Raising a lower bound with cutting planes, one fixed square at a time: 6 electrons in 6 orbitals of aniline with its C6–H13 bond stretched to 2.50 Å

Aniline (C₆H₇N, SMILES Nc1ccccc1, with its heavy atoms numbered from the left), with its C6–H13 bond stretched from 1.08 to 2.50 Å. Bond lengths in Å: C2–C3 1.39; C3–C4, C4–C5, C5–C6, C6–C7 1.38. We keep 6 electrons in 6 localized RHF/6-31G orbitals, and freeze the other 44. Filled in the mean field: 1 = σ(C6–H13), 2 = π(C2–C3–C4), 3 = πx(C4–C5–C6). Empty: 4 = πx*(C5–C6–C7), 5 = πx*(C3–C4–C5), 6 = σ*(C6–H13).

Let a_p and b_p remove an up and a down electron from orbital p, and E_pq = a_p†a_q + b_p†b_q. Then H = Σ h_pq E_pq + ½ Σ (pq|rs) (E_pq E_rs − δ_qr E_ps) is defined by these rounded integrals, with h_pq = h_qp and (pq|rs) = (qp|rs) = (rs|pq). Any others are set to zero. That can drop small repulsion integrals, apart from their mean field, which we add to h. With that and the rounding, this H is only a model of the active space. Energies are in millihartree.
h11 = −1480, h22 = −1584, h33 = −1726, h44 = −1353, h55 = −1307, h66 = −1427, h12 = −1, h16 = −212, h23 = −47, h24 = −43, h25 = 34, h34 = 21, h35 = −26, h45 = 9, h46 = −1
(11|11) = 418, (11|22) = 145, (11|33) = 220, (11|44) = 281, (11|55) = 160, (11|66) = 429, (22|22) = 400, (22|33) = 255, (22|44) = 232, (22|55) = 356, (22|66) = 164, (33|33) = 399, (33|44) = 349, (33|55) = 346, (33|66) = 257, (44|44) = 440, (44|55) = 267, (44|66) = 343, (55|55) = 442, (55|66) = 182, (66|66) = 480
(13|13) = 4, (14|14) = 11, (16|16) = 173, (23|23) = 27, (24|24) = 23, (25|25) = 74, (34|34) = 71, (35|35) = 68, (36|36) = 5, (45|45) = 32, (46|46) = 16
(11|16) = −17, (11|23) = −20, (11|24) = 34, (11|25) = −7, (11|34) = −43, (11|35) = 24, (11|45) = 10, (22|16) = 40, (22|23) = 16, (22|24) = −40, (22|25) = 39, (22|34) = 7, (22|35) = −43, (22|45) = −23, (33|16) = 77, (33|23) = 13, (33|24) = 19, (33|25) = −42, (33|34) = 38, (33|35) = 39, (33|45) = 52, (44|16) = 121, (44|23) = −25, (44|24) = 44, (44|25) = −8, (44|34) = −42, (44|35) = 45, (44|45) = 18, (55|16) = 45, (55|23) = 49, (55|24) = −23, (55|25) = −39, (55|34) = 45, (55|35) = −42, (55|45) = 18, (66|16) = 30, (66|23) = −26, (66|24) = 44, (66|25) = −8, (66|34) = −60, (66|35) = 28, (66|45) = 12
(12|13) = −2, (12|14) = 3, (12|36) = −2, (12|46) = 4, (13|14) = −6, (13|26) = −2, (13|36) = 4, (13|46) = −7, (14|26) = 3, (14|36) = −6, (14|46) = 13, (16|23) = −12, (16|24) = 21, (16|25) = −2, (16|34) = −32, (16|35) = 10, (16|45) = 5, (23|24) = −8, (23|25) = −26, (23|34) = 19, (23|35) = −25, (23|45) = 5, (24|25) = −18, (24|34) = −18, (24|35) = 13, (24|45) = 9, (25|34) = −10, (25|35) = 19, (25|45) = −22, (26|36) = −2, (26|46) = 4, (34|35) = 19, (34|45) = 27, (35|45) = 26, (36|46) = −8

E₀ is the lowest energy of this finite-basis H for 6 electrons with total spin 0. ⟨H⟩ is linear in the moments γ_pq = ⟨E_pq⟩ and Γ(pq|rs) = ⟨E_pq E_rs⟩ − δ_qr γ_ps, the spin-free one- and two-electron reduced density matrices (RDMs). As H is real, we can take the state to be real, with γ_pq = γ_qp and Γ(pq|rs) = Γ(rs|pq) = Γ(qp|sr). Minimizing ⟨H⟩ over all values of the moments that meet a chosen set of necessary conditions is a semidefinite program, and gives a lower bound (the variational 2-RDM method, or bootstrap).

Our operators are the excitations E_pq, the triplet excitations M_pq = √6 b_p†a_q, the singlet pairs S_pq = b_q a_p + b_p a_q, the triplet pairs T_pq = √6 a_q a_p, the hole pairs S† and T†, and c_p = √2 a_p and c†. The square roots only clear fractions. Averaging a state over all directions of its spin leaves γ and Γ unchanged, so we always do so, for trial states too. Then γ and Γ determine the averages of our operators' products, through ⟨a_p†a_q⟩ = γ_pq/2, ⟨a_p†b_r†b_s a_q⟩ = [2Γ(pq|rs) + Γ(ps|rq)]/6 and ⟨a_p†a_r†a_s a_q⟩ = [Γ(pq|rs) − Γ(ps|rq)]/6, and the same with a and b exchanged.

The N-representability conditions that we impose are:
- Sum rules, two for the number of electrons and one for the total spin: Σ γ_pp = 6, Σ_r Γ(pq|rr) = 5γ_pq and Σ_r Γ(pr|rq) = −γ_pq.
- The square O†O has ⟨O†O⟩ ≥ 0 for every real combination O of the operators in a chosen basis, so that their moment matrix ⟨A†B⟩ is positive semidefinite. It has a block for each type of operator, and the constant 1 counts as type E. Complete blocks give the P (S, T), Q (S†, T†) and G (E, M) conditions.

For a cubic operator O, the three-body terms cancel in the anticommutator {O†, O} = O†O + OO†, which we take as its square. So ⟨{O†, O}⟩ ≥ 0 is one more condition on the same moments (Erdahl). Cubic operators in the basis get blocks of their own, with entries ⟨{A†, B}⟩. The blocks Ec and Ma hold the products E_pq c_r (spin 1/2) and M_pq a_r (spin 3/2), and if complete they give the T2 condition. Sc and Ta hold S_pq c_r (spin 1/2) and T_pq a_r (spin 3/2), and give T1. Not all are independent, as S_pq c_r + S_qr c_p + S_rp c_q = 0.

This H is small enough to diagonalize, so we do that first. To make a trial state, we take the main kets of the exact lowest state, and optimize and round their amplitudes. This trial state, which we don't normalize, gives an upper bound. In its kets, pq creates the singlet pair a_p†b_q† + a_q†b_p†, and pp creates a_p†b_p†.
ψ = 500|11 22 33⟩ − 189|22 33 66⟩ − 43|11 33 55⟩ − 38|11 22 44⟩ − 32|11 22 55⟩ + 20|16 22 33⟩ + 18|11 33 45⟩ − 16|11 23 44⟩ + 16|33 55 66⟩ + 14|22 44 66⟩ + 13|11 23 55⟩ − 13|11 33 44⟩ + 13|22 55 66⟩ − 12|11 22 45⟩ − 11|13 22 46⟩ − 10|11 24 35⟩ + 6|11 44 55⟩ + 6|12 33 46⟩ + 6|23 44 66⟩ − 6|33 45 66⟩ − 5|11 25 33⟩ + 5|16 22 34⟩ − 5|22 34 66⟩ − 5|23 55 66⟩ + 5|33 44 66⟩ + 4|11 24 33⟩ + 4|11 25 34⟩ − 4|16 22 35⟩ − 4|16 24 33⟩ + 4|22 45 66⟩ + 4|24 35 66⟩ − 3|11 22 34⟩ − 3|11 22 35⟩ − 3|12 33 56⟩ − 3|16 22 55⟩ − 3|22 33 44⟩ − 2|11 22 66⟩ + 2|11 25 44⟩ + 2|11 34 55⟩ + 2|22 35 66⟩ + 2|24 33 66⟩ − 2|44 55 66⟩ − |12 46 55⟩ + |13 46 55⟩ + |15 33 46⟩ − |25 34 66⟩
Its energy is U ≈ −6037.850, and its correlation energy, counted from its first ket, is 93. The orbitals hold 1.74, 1.97, 1.97, 0.03, 0.03 and 0.26 electrons. By the gap we mean U minus the lower bound, and by a gain or loss a rise or fall of the lower bound. We also use E₀ to judge our progress and decide when to stop.

We start with every linear and quadratic operator in the basis. The bound is then −6043.30.

Instead of enlarging the basis, we now add cutting planes: single conditions ⟨{O†, O}⟩ ≥ 0, in which O has up to 5 terms with fixed coefficients. The most violated cut on a few operators is the lowest eigenvector of their moment matrix at the minimizer. We also try 1 − θ times that matrix plus θ times the trial state's, which favours an O that nearly annihilates ψ. The eigenvectors are scaled and rounded to integers.

If the square averages to −v at the minimizer and to s in ψ, then moving the minimizer a fraction v/(v + s) of the way to ψ satisfies the cut. So its gain has the ceiling gap × v/(v + s). At each step we search the cubic operators for small sets that give a violated cut, and shortlist up to ten by cheap estimates that use ψ. We make their cuts for θ = 0, 0.5, 0.8 and 0.95, and discard any that the minimizer satisfies. We try the rest by solving again, and keep the best. Those that we show or work through are picked afterwards: the winner, and a random sample that favours cuts from the same set. Choices are made before rounding, and ties or very near ties are broken arbitrarily. Gains, losses and computed bounds follow from the rounded gaps, so a very small gain or loss shows as zero. Moments, matrix entries, weights and other diagnostics are each rounded from unrounded values, so they can disagree in the last digits, or show as zero when small. Numbers are computed in floating point unless they are called proved. Proved bounds are rounded outwards, and the windows between them come from the printed numbers, as do percentages. By the minimizer we mean the optimal moments, taken near their analytic centre if they aren't unique.

The dual solution is a certificate: it writes ⟨H⟩ as the bound plus nonnegative terms, such as weighted squares. A term's slack is its value in ψ, so the slacks add up to the gap and show where the bound, or ψ, falls short. In a tight certificate, an operator's square can therefore have a large weight only if the operator nearly annihilates ψ. A certificate's split into squares isn't unique, so squares that we quote in different places can come from different splits.

Step 1. The gap is 5.45. We try 24 cuts, and show 7.
Terms with most slack, taking at most one from each block: the square of E16 − 0.89 E55 − 0.83 E22 + 2.43 + … with weight 74 has 1.1; the square of S35 + 0.54 S34 − 0.43 S55 + 0.34 S45 + … with weight 58 has 0.34.
The minimizer has Γ(44|55) = 0.027 (0.007 in ψ) and Γ(25|52) = −0.003 (−0.011 in ψ; coefficient 74 in ⟨H⟩, counting every term with this moment). For A = M42a5 and B = M52a5,
⟨{A†, A}⟩ = 3γ44 − 2Γ(22|44) + Γ(22|55) − Γ(24|42) − Γ(25|52) − 2Γ(44|55) − Γ(45|54) = 0.010
⟨{A†, B}⟩ = 3γ45 − 2Γ(22|45) − Γ(24|52) − 3Γ(45|55) = −0.026, ⟨{B†, B}⟩ = 3γ55 − Γ(22|55) − 2Γ(25|52) − 3Γ(55|55) = −0.001
In ψ, these entries are 0.040; −0.0213, 0.0166.
θ | O | ⟨{O†, O}⟩ | in ψ | ceiling | gain
0 | A + B | −0.043 | 0.014 | 4.1 | 0.38
0.5 | 3B + 2A | −0.28 | 0.054 | 4.6 | 0.42
0.95 | 2B + A | −0.10 | 0.021 | 4.5 | 0.38
0.8 | 4 M31a6 − 3 M21a6 + M11a4 | −0.60 | 0.018 | 5.3 | 0.37
0.8 | 3 M52a5 − M43a5 | −0.12 | 0.060 | 3.6 | 0.24
0.95 | 3 M53a5 − M43a5 | −0.11 | 0.016 | 4.8 | 0.26
0 | 3 S22c5 − 3 S23c5 + 2 S25c3 − 2 S33c5 − S22c4 | −0.65 | 0.17 | 4.3 | 0.32
We keep the square of 3 M52a5 + 2 M42a5. Since M42a5 takes an electron from the nearly empty πx*(C3–C4–C5), and its adjoint takes an electron from the nearly empty πx*(C5–C6–C7), both nearly annihilate ψ, and its square averages to only 0.040 there.

Step 2. The gap is 5.03. We try 18 cuts, and show 4.
The minimizer has γ44 = 0.035 (0.027 in ψ) and γ66 = 0.262 (0.255 in ψ). For A = T14a6 and B = T34a5,
⟨{A†, A}⟩ = 6 − 3γ11 − 3γ44 − 3γ66 + Γ(11|44) + Γ(11|66) − Γ(14|41) − Γ(16|61) + Γ(44|66) − Γ(46|64) = −0.0124
⟨{A†, B}⟩ = Γ(13|65) − Γ(15|63) = −0.0115, ⟨{B†, B}⟩ = 6 − 3γ33 − 3γ44 − 3γ55 + Γ(33|44) + Γ(33|55) − Γ(34|43) − Γ(35|53) + Γ(44|55) − Γ(45|54) = 0.008
In ψ, these entries are 0.00018; 0, 0.0026.
θ | O | ⟨{O†, O}⟩ | in ψ | ceiling | gain
0 | 2A + B | −0.088 | 0.0033 | 4.8 | 0.13
0.95 | 4A + B | −0.28 | 0.005 | 4.9 | 0.22
0 | 3 M43a5 − 3 M53a5 + 2 M42a5 + 2 M43a4 | −0.50 | 0.086 | 4.3 | 0.43
0 | 2 T23a5 − T12a6 | −0.088 | 0.0033 | 4.8 | 0.13
We keep the square of 3 M43a5 − 3 M53a5 + 2 M42a5 + 2 M43a4. Since M43a5 takes an electron from the nearly empty πx*(C3–C4–C5), and its adjoint takes an electron from the nearly empty πx*(C5–C6–C7), both nearly annihilate ψ, and its square averages to only 0.089 there.

Step 3. The gap is 4.60. We try 29 cuts, and show 7.
Slack in each block or other part of the certificate, leaving out any that rounds to zero: E 2.59, M 0.39, S 0.68, S† 0.38, T 0.25, T† 0.06, cuts 0.25.
The minimizer has Γ(13|46) = 0.074 (0.044 in ψ; coefficient −14 in ⟨H⟩) and Γ(34|43) = 0.001 (−0.006 in ψ; coefficient 71 in ⟨H⟩). For A = M33a4, B = M23a5 and C = M13a6,
⟨{A†, A}⟩ = 3γ33 − 3Γ(33|33) − Γ(33|44) − 2Γ(34|43) = 0.0065
⟨{A†, B}⟩ = −2Γ(23|45) − Γ(25|43) = 0.025, ⟨{B†, B}⟩ = 3γ22 − 2Γ(22|33) − 2Γ(22|55) − Γ(23|32) − Γ(25|52) + Γ(33|55) − Γ(35|53) = 0.095
⟨{A†, C}⟩ = −2Γ(13|46) − Γ(16|43) = −0.096, ⟨{B†, C}⟩ = −2Γ(12|56) − Γ(16|52) = 0.04, ⟨{C†, C}⟩ = 3γ11 − 2Γ(11|33) − 2Γ(11|66) − Γ(13|31) − Γ(16|61) + Γ(33|66) − Γ(36|63) = 0.78
In ψ, these entries are 0.0204; 0.0297, 0.096; −0.0537, −0.019, 0.808.
θ | O | ⟨{O†, O}⟩ | in ψ | ceiling | gain
0 | 7A − 2B + C | −0.73 | 0.68 | 2.38 | 0.13
0.5 | 9A − 3B + C | −1.2 | 0.87 | 2.67 | 0.13
0.8 | 10A − 3B + C | −1.4 | 1.0 | 2.68 | 0.12
0.95 | 12A − 4B + C | −1.8 | 1.3 | 2.67 | 0.10
0.5 | 9 M33a4 − 3 M23a5 − 2 M32a4 + M13a6 | −1.5 | 0.55 | 3.4 | 0.18
0.8 | 12 S14c6 − 3 S16c4 + S11c4 | −2.3 | 0.19 | 4.2 | 0.11
0.5 | 38 S14c6 − S66c4 | −17 | 1.8 | 4.2 | 0.09
We keep the square of 9 M33a4 − 3 M23a5 − 2 M32a4 + M13a6.

Step 4. The gap is 4.42. We try 17 cuts, and show 6.
The minimizer has γ66 = 0.262 (0.255 in ψ) and γ44 = 0.033 (0.027 in ψ). For A = S14c6, B = S16c4 and C = S66c4,
⟨{A†, A}⟩ = 4 − 2γ11 − 2γ44 − 2γ66 + 2Γ(11|44) + Γ(11|66) + 2Γ(14|41) + Γ(44|66) = −0.0113
⟨{A†, B}⟩ = −2 + γ11 + γ44 + γ66 − Γ(11|44) − Γ(11|66) − Γ(14|41) − Γ(16|61) + Γ(46|64) = 0.0102, ⟨{B†, B}⟩ = 4 − 2γ11 − 2γ44 − 2γ66 + Γ(11|44) + 2Γ(11|66) + 2Γ(16|61) + Γ(44|66) = 0.016
⟨{A†, C}⟩ = 2γ16 − 2Γ(14|46) − 2Γ(16|44) − 2Γ(16|66) = 0.13, ⟨{B†, C}⟩ = −4γ16 + 2Γ(16|44) + 4Γ(16|66) = −0.262, ⟨{C†, C}⟩ = 8 − 4γ44 − 8γ66 + 4Γ(44|66) + 4Γ(66|66) = 6.86
In ψ, these entries are 0.0037; −0.0039, 0.0207; 0.137, −0.273, 6.88.
θ | O | ⟨{O†, O}⟩ | in ψ | ceiling | gain
0 | 18A − 10B − C | −8.8 | 1.2 | 3.9 | 0.16
0.5 | 21A − 10B − C | −12 | 1.0 | 4.1 | 0.18
0.8 | 26A − 9B − C | −16 | 0.8 | 4.2 | 0.18
0.95 | 31A − 7B − C | −19 | 0.8 | 4.2 | 0.17
0 | 9 S14c6 − 4 S16c4 + S11c4 | −1.8 | 0.21 | 4.0 | 0.15
0 | 2 S14c6 − S16c4 | −0.070 | 0.051 | 2.56 | 0.07
We keep the square of 26 S14c6 − 9 S16c4 − S66c4. To see why S14c6 and S66c4 go together, note that (S14c6)†|16 22 33⟩ = 0.5 (S66c4)†|11 22 33⟩. These kets have amplitudes 20 and 500 in ψ, so they cancel in the adjoint of S14c6 − 0.02 S66c4. Its square averages to 0.0010 in ψ, against 0.0037 for S14c6 alone.

Step 5. The gap is 4.24. We try 28 cuts, and show 7.
The minimizer has γ66 = 0.261 (0.255 in ψ). For A = S66c1 and B = S44c1,
⟨{A†, A}⟩ = 8 − 4γ11 − 8γ66 + 4Γ(11|66) + 4Γ(66|66) = −0.0068
⟨{A†, B}⟩ = 4Γ(46|46) = 0.067, ⟨{B†, B}⟩ = 8 − 4γ11 − 8γ44 + 4Γ(11|44) + 4Γ(44|44) = 1.02
In ψ, these entries are 0.00035; 0.0174, 1.05.
θ | O | ⟨{O†, O}⟩ | in ψ | ceiling | gain
0 | 12A − B | −1.6 | 0.68 | 3.0 | 0.04
0.5 | 18A − B | −3.6 | 0.54 | 3.7 | 0.06
0.8 | 28A − B | −8.1 | 0.35 | 4.1 | 0.06
0.95 | 40A − B | −15 | 0.2 | 4.2 | 0.05
0.95 | 5 S35c4 − 3 S15c6 − 3 S44c3 + S55c3 | −0.29 | 0.22 | 2.41 | 0.05
0.5 | 2 S22c5 + 2 S25c3 − 2 S35c2 − S33c5 + S45c2 | −0.19 | 0.051 | 3.3 | 0.12
0.8 | 7 S66c1 + S34c6 | −0.47 | 0.030 | 4.0 | 0.05
We keep the square of 2 S22c5 + 2 S25c3 − 2 S35c2 − S33c5 + S45c2.

Step 6. The gap is 4.12. We try 21 cuts, and show 6.
The minimizer has Γ(11|22) = 3.420 (3.441 in ψ) and γ55 = 0.038 (0.032 in ψ). For A = S15c2 and B = S14c2,
⟨{A†, A}⟩ = 4 − 2γ11 − 2γ22 − 2γ55 + Γ(11|22) + 2Γ(11|55) + 2Γ(15|51) + Γ(22|55) = −0.0062
⟨{A†, B}⟩ = −2γ45 + 2Γ(11|45) + 2Γ(14|51) + Γ(22|45) = 0.021, ⟨{B†, B}⟩ = 4 − 2γ11 − 2γ22 − 2γ44 + Γ(11|22) + 2Γ(11|44) + 2Γ(14|41) + Γ(22|44) = 0.020
In ψ, these entries are 0.024; 0.014, 0.033.
θ | O | ⟨{O†, O}⟩ | in ψ | ceiling | gain
0 | 2A − B | −0.089 | 0.073 | 2.26 | 0.04
0.95 | B − A | −0.028 | 0.029 | 2.02 | 0.03
0.8 | 20 E36c1 + E36c6 | −4.8 | 1.0 | 3.4 | 0.04
0.8 | 25 M41a6 + 13 M11a3 + 3 M53a5 + M13a6 + M61a3 | −5.2 | 1.2 | 3.3 | 0.02
0.5 | 14 S46c1 − 7 S66c3 − 2 S11c3 − S16c4 + S66c2 | −4.1 | 2.9 | 2.41 | 0.08
0.8 | 2 T14a6 + T34a5 | −0.054 | 0.0033 | 3.9 | 0.03
We keep the square of 14 S46c1 − 7 S66c3 − 2 S11c3 − S16c4 + S66c2. Note that S66c3|22 33 66⟩ = S11c3|11 22 33⟩. These kets have amplitudes −189 and 500 in ψ, so they cancel in S66c3 + 0.38 S11c3. Its square averages to 0.073 in ψ, against 1.1 for S66c3 alone.

Step 7. The gap is 4.04. We try 25 cuts, and show 6.
The minimizer has γ66 = 0.261 (0.255 in ψ). For A = S66c1 and B = S44c1,
⟨{A†, A}⟩ = 8 − 4γ11 − 8γ66 + 4Γ(11|66) + 4Γ(66|66) = −0.0036
⟨{A†, B}⟩ = 4Γ(46|46) = 0.077, ⟨{B†, B}⟩ = 8 − 4γ11 − 8γ44 + 4Γ(11|44) + 4Γ(44|44) = 1.04
In ψ, these entries are 0.00035; 0.0174, 1.05.
θ | O | ⟨{O†, O}⟩ | in ψ | ceiling | gain
0 | 11A − B | −1.1 | 0.71 | 2.46 | 0.03
0.5 | 17A − B | −2.6 | 0.56 | 3.3 | 0.04
0.8 | 27A − B | −5.7 | 0.37 | 3.8 | 0.03
0.95 | 40A − B | −11 | 0.2 | 4.0 | 0.03
0.5 | 7 M33a6 + 6 M55a6 − 5 M45a6 − 3 M54a6 − M31a4 | −1.1 | 0.95 | 2.17 | 0.04
0.8 | 2 T14a6 + T34a5 | −0.046 | 0.0033 | 3.8 | 0.03
We keep the square of 7 M33a6 + 6 M55a6 − 5 M45a6 − 3 M54a6 − M31a4.

Step 8. The gap is 4.00. We try 22 cuts, and show 8.
The minimizer has Γ(44|66) = 0.019 (0.009 in ψ) and Γ(45|66) = −0.008 (−0.001 in ψ; coefficient 24 in ⟨H⟩). For A = M41a6, B = M51a6 and C = M61a4,
⟨{A†, A}⟩ = 3γ44 − 2Γ(11|44) + Γ(11|66) − Γ(14|41) − Γ(16|61) − 2Γ(44|66) − Γ(46|64) = −0.00097
⟨{A†, B}⟩ = 3γ45 − 2Γ(11|45) − Γ(14|51) − 2Γ(45|66) − Γ(46|65) = 0.0047, ⟨{B†, B}⟩ = 3γ55 − 2Γ(11|55) + Γ(11|66) − Γ(15|51) − Γ(16|61) − 2Γ(55|66) − Γ(56|65) = 0.0072
⟨{A†, C}⟩ = −3Γ(46|46) = −0.0606, ⟨{B†, C}⟩ = −3Γ(46|56) = 0.017, ⟨{C†, C}⟩ = 3γ66 + Γ(11|44) − 2Γ(11|66) − Γ(14|41) − Γ(16|61) − 2Γ(44|66) − Γ(46|64) = 0.795
In ψ, these entries are 0.000446; 0.00037, 0.0033; −0.01304, −0.0005, 0.80.
θ | O | ⟨{O†, O}⟩ | in ψ | ceiling | gain
0 | 9A − 4B + C | −0.73 | 0.63 | 2.15 | 0.03
0.5 | 15A − 5B + C | −1.9 | 0.54 | 3.1 | 0.04
0.8 | 25A − 7B + C | −4.4 | 0.47 | 3.6 | 0.04
0.95 | 40A − 7B + C | −8.1 | 0.43 | 3.8 | 0.03
0.5 | 4 E13c4 + 4 E13c5 − E64c4 − E64c5 | −0.45 | 0.48 | 1.94 | 0.03
0.5 | 14 M41a6 − 7 M51a6 − 7 M53a5 + 3 M43a5 + M61a4 | −3.2 | 0.73 | 3.3 | 0.03
0 | 10 S66c1 + 3 S56c3 − S44c1 | −1.3 | 1.0 | 2.26 | 0.02
0 | 2 T14a6 + T34a5 | −0.049 | 0.0033 | 3.7 | 0.02
We keep the square of 15 M41a6 − 5 M51a6 + M61a4.

Step 9. The gap is 3.96. We try 34 cuts, and show 9.
Terms with most slack: the square of E16 − 0.61 E34 − 0.61 E55 + 2.38 + … with weight 92 has 0.9; the square of S46 + 0.18 S14 − 0.08 S13 − 0.08 S36 + … with weight 47 has 0.31.
The minimizer has γ66 = 0.261 (0.255 in ψ). For A = S66c1 and B = S34c6,
⟨{A†, A}⟩ = 8 − 4γ11 − 8γ66 + 4Γ(11|66) + 4Γ(66|66) = −0.0035
⟨{A†, B}⟩ = −2Γ(13|64) − 2Γ(14|63) = −0.0102, ⟨{B†, B}⟩ = 4 − 2γ33 − 2γ44 − 2γ66 + 2Γ(33|44) + Γ(33|66) + 2Γ(34|43) + Γ(44|66) = 0.035
In ψ, these entries are 0.000352; −0.00142, 0.0328.
θ | O | ⟨{O†, O}⟩ | in ψ | ceiling | gain
0 | 3A + B | −0.058 | 0.027 | 2.70 | 0.02
0.5 | 5A + B | −0.15 | 0.027 | 3.4 | 0.02
0.8 | 8A + B | −0.35 | 0.033 | 3.6 | 0.02
0.95 | 12A + B | −0.71 | 0.049 | 3.7 | 0.02
0 | 6 S24c3 − 5 S23c4 − 3 S33c5 + 2 S16c3 + 2 S22c4 | −0.65 | 0.32 | 2.65 | 0.03
0.8 | 10 S66c1 − S24c6 + S34c1 + S56c3 | −0.80 | 0.10 | 3.5 | 0.03
0.5 | 5 S66c1 − S24c6 + S34c6 | −0.21 | 0.030 | 3.5 | 0.03
0.8 | 10 S66c1 + S34c6 − S36c5 | −0.58 | 0.052 | 3.6 | 0.02
0 | 2 T23a5 − T12a6 | −0.037 | 0.0033 | 3.6 | 0.01
We keep the square of 5 S66c1 − S24c6 + S34c6.

With 9 cuts, the bound is −6041.78 and the gap is 3.93. We stop here, because our limited search finds no candidate that gains much, though a wider one might. These are the cuts' weights in the final certificate, and what each is now worth:
step | gain when added | weight now | loss if removed now
1 | 0.42 | 1.2 | 0.10
2 | 0.43 | 1.1 | 0.30
3 | 0.18 | 0.22 | 0.21
4 | 0.18 | 0.026 | 0.27
5 | 0.12 | 1.3 | 0.13
6 | 0.08 | 0.042 | 0.11
7 | 0.04 | 0.087 | 0.06
8 | 0.04 | 0.043 | 0.05
9 | 0.03 | 0.22 | 0.03
Putting the cuts' terms into the basis instead (32 more operators), so that the solver can choose the coefficients, leaves a gap of 3.63.

For comparison, we can always take the most violated cut that we find, with θ = 0. To offset the factors √6, we divide the violations in blocks Ma and Ta by 1.5 before comparing them. That gives these cuts and gaps: 17 S14c6 − 10 S16c4 − S66c4 → 5.18; 3 E13c5 − 2 E15c3 + E13c4 − E64c5 → 5.08; 4 E36c1 − 2 E31c6 + E46c6 → 4.88; 3 S23c5 − 3 S35c2 + S22c4 − S34c2 → 4.60; 3 S22c5 − 3 S33c5 + 2 S25c3 − 2 S33c4 → 4.37; 3 S45c2 − S24c5 − S44c2 + S55c3 + S56c1 → 4.23; 9 S66c1 − 3 S46c2 − S44c1 → 4.17; 3 S44c3 − 2 S14c6 + S16c4 − S44c2 − S55c3 → 4.13; 6 S46c1 − 6 S66c3 − 4 S16c4 − 2 S11c3 + S66c2 → 4.11. After as many cuts, the search above had 3.93.

Completing every cubic block would leave a gap of 0.268.

The sum-of-squares certificate for the conditions that we chose, rounded to rational numbers and verified in exact arithmetic, proves E₀ ≥ −6041.78.

With the trial state, we have proved −6041.78 ≤ E₀ ≤ −6037.85, a window of 3.93, or 4.2% of ψ's correlation energy. Our earlier diagonalization gave E₀ ≈ −6037.97, so the lower bound is off by 3.81 and the upper by 0.12.